XY ring of six spins with a mode that reaches one spin

With Pauli matrices X, Y, Z, and no cut-off on the quanta, whose energy is the unit,
H = h + a†a + gV(a + a†), g = 1,
h = 0.5(Z₁ + Z₂ + Z₃ + Z₄ + Z₅ + Z₆) + X₁X₂ + Y₁Y₂ + X₁X₆ + Y₁Y₆ + X₂X₃ + Y₂Y₃ + X₃X₄ + Y₃Y₄ + X₄X₅ + Y₄Y₅ + X₅X₆ + Y₅Y₆,
V = Z₅.
Enclose the lowest energy E.

Bounds, which may include a small safety margin, are rounded outwards (lower ones down, upper ones up). Gaps come from the printed numbers.

h has the lowest level −8.000. With |A|² = A†A, dropping |a + gV|² leaves h − V² ≥ −9.000, where
V² = 1.
The bound ignores the commutators
C = [h, V] = −2i(X₄Y₅ − Y₄X₅ − X₅Y₆ + Y₅X₆),
D = [V, C] = −4(X₄X₅ + Y₄Y₅ + X₅X₆ + Y₅Y₆),
C†C = 16 − 8(Z₄Z₅ − X₄X₆ − Y₄Y₆ + Z₅Z₆).

Eigenstates have ⟨[H, Va]⟩ = ⟨(C − V)a − gV²⟩ = 0. Adding cg times this and its adjoint turns the square into |a + g(1 − c)V − gcC|², and leaves h − g²[(1 + c²)V² − c(1 − c)D + c²C†C]. Its lowest level, a lower bound on E for any c, is at least −8.719 at c = 0.03, −8.574 at 0.05, −8.410 at 0.1, −8.430 at 0.15 and −8.628 at 0.2 (near the best of eleven values tried, 10 ms in all). For c = 0.1 the operator is
h − 1.01V² + 0.09D − 0.01C†C = −1.17 + 0.5(Z₁ + Z₂ + Z₃ + Z₄ + Z₅ + Z₆) + X₁X₂ + Y₁Y₂ + X₁X₆ + Y₁Y₆ + X₂X₃ + Y₂Y₃ + X₃X₄ + Y₃Y₄ + 0.64(X₄X₅ + Y₄Y₅ + X₅X₆ + Y₅Y₆) + 0.08(Z₄Z₅ − X₄X₆ − Y₄Y₆ + Z₅Z₆).

The adiabatic bound works with the coordinate q = (a + a†)/2 instead. The zero-point energy of an oscillator of frequency κ gives a†a ≥ (1 − κ²)q² − (1 − κ)/2, and what is left can be minimized at each q. The lowest level of h + 2qV is concave in q, so it lies above its chords, and its slope is at most 2 in size. At q = −1.2, −1, …, 1.2 it is at least −8.962, −8.699, −8.467, −8.272, −8.125, −8.032, −8.001, −8.091, −8.305, −8.558, −8.843, −9.15, −9.476. With κ = 0.35 the worst piece is −7.615 − 1.535q + 0.8775q² − 0.325, at q ≈ 0.875, so E ≥ −8.612. A finer and wider grid gives −8.609 at κ = 0.35, and a coherent state at q = 0.7 gives E ≤ −8.206.

Ritz gives −8.177 with 1 quantum, −8.260 with 2, −8.2956 with 4 and −8.2975902 with 8. From below, E ≥ x if every 64×64 pivot Fₙ = h + n − x − (n + 1)g²VFₙ₊₁⁻¹V is positive, where a completed square shows Fₙ ≥ n/2 for large n. With that and Ritz at 19 quanta, E is in [−8.2975909, −8.2975908] (70 ms). Relative to the shift from h's level (≈ 0.298) the gaps are 236% (square), 38% (commutator) and 104% (adiabatic).

uncertified means | h | D | C†C
lowest level at c = 0 | −8.00 | 10.67 | 30.22
at c = 0.1 | −7.88 | 8.06 | 24.36
Ritz state, with ⟨a†a⟩ ≈ 0.42 | −7.71 | 6.97 | 23.70

As g varies, with the lower bounds on the left:
g | square | commutator (c) | adiabatic (κ) | E | coherent state
0.25 | −8.063 | −8.022 (0.15) | −8.041 (0.92) | [−8.011, −8.010] | −7.999
0.5 | −8.250 | −8.086 (0.15) | −8.160 (0.75) | [−8.043, −8.042] | −7.999
0.75 | −8.563 | −8.195 (0.15) | −8.342 (0.55) | [−8.107, −8.106] | −8.031
1 | −9.000 | −8.410 (0.1) | −8.609 (0.35) | [−8.298, −8.297] | −8.206
1.5 | −10.250 | −9.227 (0.1) | −9.578 (0.15) | [−9.150, −9.149] | −9.108
2 | −12.000 | −10.770 (0.05) | −11.183 (0.05) | [−10.713, −10.712] | −10.696